Is there a gap in a qubit chain with the moves 001 ↔ 010 ↔ 100 and 011 ↔ 110?

Each site of an infinite chain has the states |0⟩, |1⟩, and H = Σhᵢ, where hᵢ acts on 3 consecutive sites as P₁ + P₂ + (1/2)P₃, with orthogonal projectors on
P₁: 2|001⟩ − |010⟩ + |100⟩
P₂: 2|011⟩ − |110⟩
P₃: the span of |101⟩, |111⟩
Bound Δ, the infimum of the positive spectrum over all finite defects and domain walls between zero-energy states.

All bounds are rounded outwards (lower ones down, upper ones up). The percentage width comes from the printed bounds.

The moves conserve the count N(1). Up to period 3, the repeating pattern on which no term acts is 0.

Upper bounds. H maps a finite defect in such patterns only to other shapes and positions of it, and any positive level among these is at least Δ (z is the Bloch phase per step, tried at ±1). A search of hundreds of defects for low levels gave these examples:
- …000 1 000… only hops, in steps of 1. On it 6H = 6 − 3z − 3z⁻¹ + 2z² + 2z⁻². At z = 1 this is 2/3.
- …000 11 000… reaches more than 1000 shapes. Keeping 3, 10, 40, 200, 1000 of them, always adding the narrowest neighbour (widths up to 4, 11, 41, 201, 1001), and minimizing ⟨H²⟩/⟨H⟩, which ignores zero modes, gives Δ ≤ 0.896, 0.378, 0.300, 0.293, 0.292, the last at z = 1.

On 4 sites, h₁+h₂ splits the strings on which it acts into connected classes:
0001 0010 0100 1000: [[4,−2,2,0], [−2,5,−3,2], [2,−3,2,−1], [0,2,−1,1]]/6, eigenvalues 0 (×2), 1/2, 3/2
0011 0101 0110 1001 1010 1100: [[44,−10,−12,10,0,0], [−10,20,0,−5,0,0], [−12,0,30,0,0,−12], [10,−5,0,25,−10,10], [0,0,0,−10,20,−5], [0,0,−12,10,−5,11]]/30, characteristic polynomial x(3600x⁵ − 18000x⁴ + 33284x³ − 28452x² + 11189x − 1625), eigenvalues 0, 0.385, 0.523, 1.04, 1.11, …
0111 1101 (and 1 more with this spectrum): [[13,−4], [−4,7]]/10, eigenvalues 1/2, 3/2
1111: 1

On 5 sites, h₁+h₂+h₃ has these classes:
00001 00010 00100 01000 10000: [[4,−2,2,0,0], [−2,5,−3,2,0], [2,−3,6,−3,2], [0,2,−3,2,−1], [0,0,2,−1,1]]/6, characteristic polynomial x²(3x − 2)(6x² − 14x + 5), eigenvalues 0 (×2), (7 − √19)/6, 2/3, (7 + √19)/6
the 10 strings connected to 00011: eigenvalues 0, 0.366, 0.418, 0.497, 0.654, …
the 10 strings connected to 00111: eigenvalues 0.316, 0.502, 0.929, 1.01, …
01111 11011 11110: [[18,−4,0], [−4,15,−4], [0,−4,12]]/10, characteristic polynomial (2x − 3)(25x² − 75x + 46), eigenvalues (15 − √41)/10, 3/2, (15 + √41)/10
10111 11101: [[9,−2], [−2,6]]/5, eigenvalues 1, 2
11111: 3/2

A short certificate, checked exactly, is M = 0.23{h₁,h₂} + 0.5{h₂,h₃} + 0.27{h₃,h₄} + 0.46{h₁,h₃} + 0.54{h₂,h₄} + {h₁,h₄} + ΣᵢΣ_P aᵢ(P) g(P) Pᵢ ≥ 0, where h = Σg(P) P:
projector | g | a₁, a₂, a₃, a₄ | g − Σa
P₁ | 1 | 0.15, 0.27, 0.26, 0.19 | 0.13
P₂ | 1 | 0.3, 0.2, 0.2, 0.17 | 0.13
P₃ | 1/2 | 0.15, 0.2, 0.1, −0.08 | 0.13
The anticommutators have total weight 1 at each distance up to 3, as in H², and farther terms commute and have products ≥ 0. So the translates of M add up to at most H² − 0.13H, and Δ ≥ 0.13.

Lower bounds. Let εₘ be the least nonzero level of m consecutive terms with open ends. Terms more than 2 apart commute, so their products are ≥ 0, and ‖h‖ ≤ 1. Squaring the block and adding its translates, as Knabe did, then gives Δ ≥ (mεₘ − 2²)/(m − 2), which no length below makes positive. More flexibly, a semidefinite program makes Σᵢⱼhᵢhⱼ/(m − |i − j|) − γΣhᵢ/m + Y⊗1 − 1⊗Y ≥ 0 on the block, where Y acts on the excited states of m − 1 terms, within each class of strings that they connect. Over all translates Y cancels and only distant products are missing, so H² ≥ γH and Δ ≥ γ.
m | largest matrix | εₘ ≥ | in the class of | unknowns in Y | γ | seconds
3 | 10 | 0.3158 | 00111 | 25 | 0.145 | 0.03
4 | 20 | 0.2853 | 000011 | 116 | 0.145 | 0.04
5 | 35 | 0.2699 | 0000111 | 458 | 0.145 | 0.1
6 | 70 | 0.2338 | 00000111 | 1733 | 0.145 | 1
7 | 126 | 0.2254 | 000000011 | 6503 | 0.145 | 24
8 | 252 | 0.2118 | 0000000111 | – | not run | 0.09

What mattered at m = 6. Each version of that inequality is limited by a worst block state (uncertified), whose products at distance 0, 1, … add up to about the best γ, in units of its energy. With Y = 0 it has 24, 3, 38, 5, 18, 12% of its energy on successive terms, whereas Y forces equal shares.
version | % of its energy in the leading parts of h | products by distance | γ
Y = 0 | P₁: 51, P₃: 40, P₂: 9 | 0.8015, −0.2253, −0.5553, 0.0014, 0.0001, ≈0 | 0.0224
no products beyond distance 2 | P₁: 100 | 1.000, −0.375, −0.479 | 0.145
full | P₁: 100 | 1.000, −0.375, −0.479, ≈0, ≈0, ≈0 | 0.145

So 0.145 ≤ Δ ≤ 0.292, a width of 50% of the upper bound.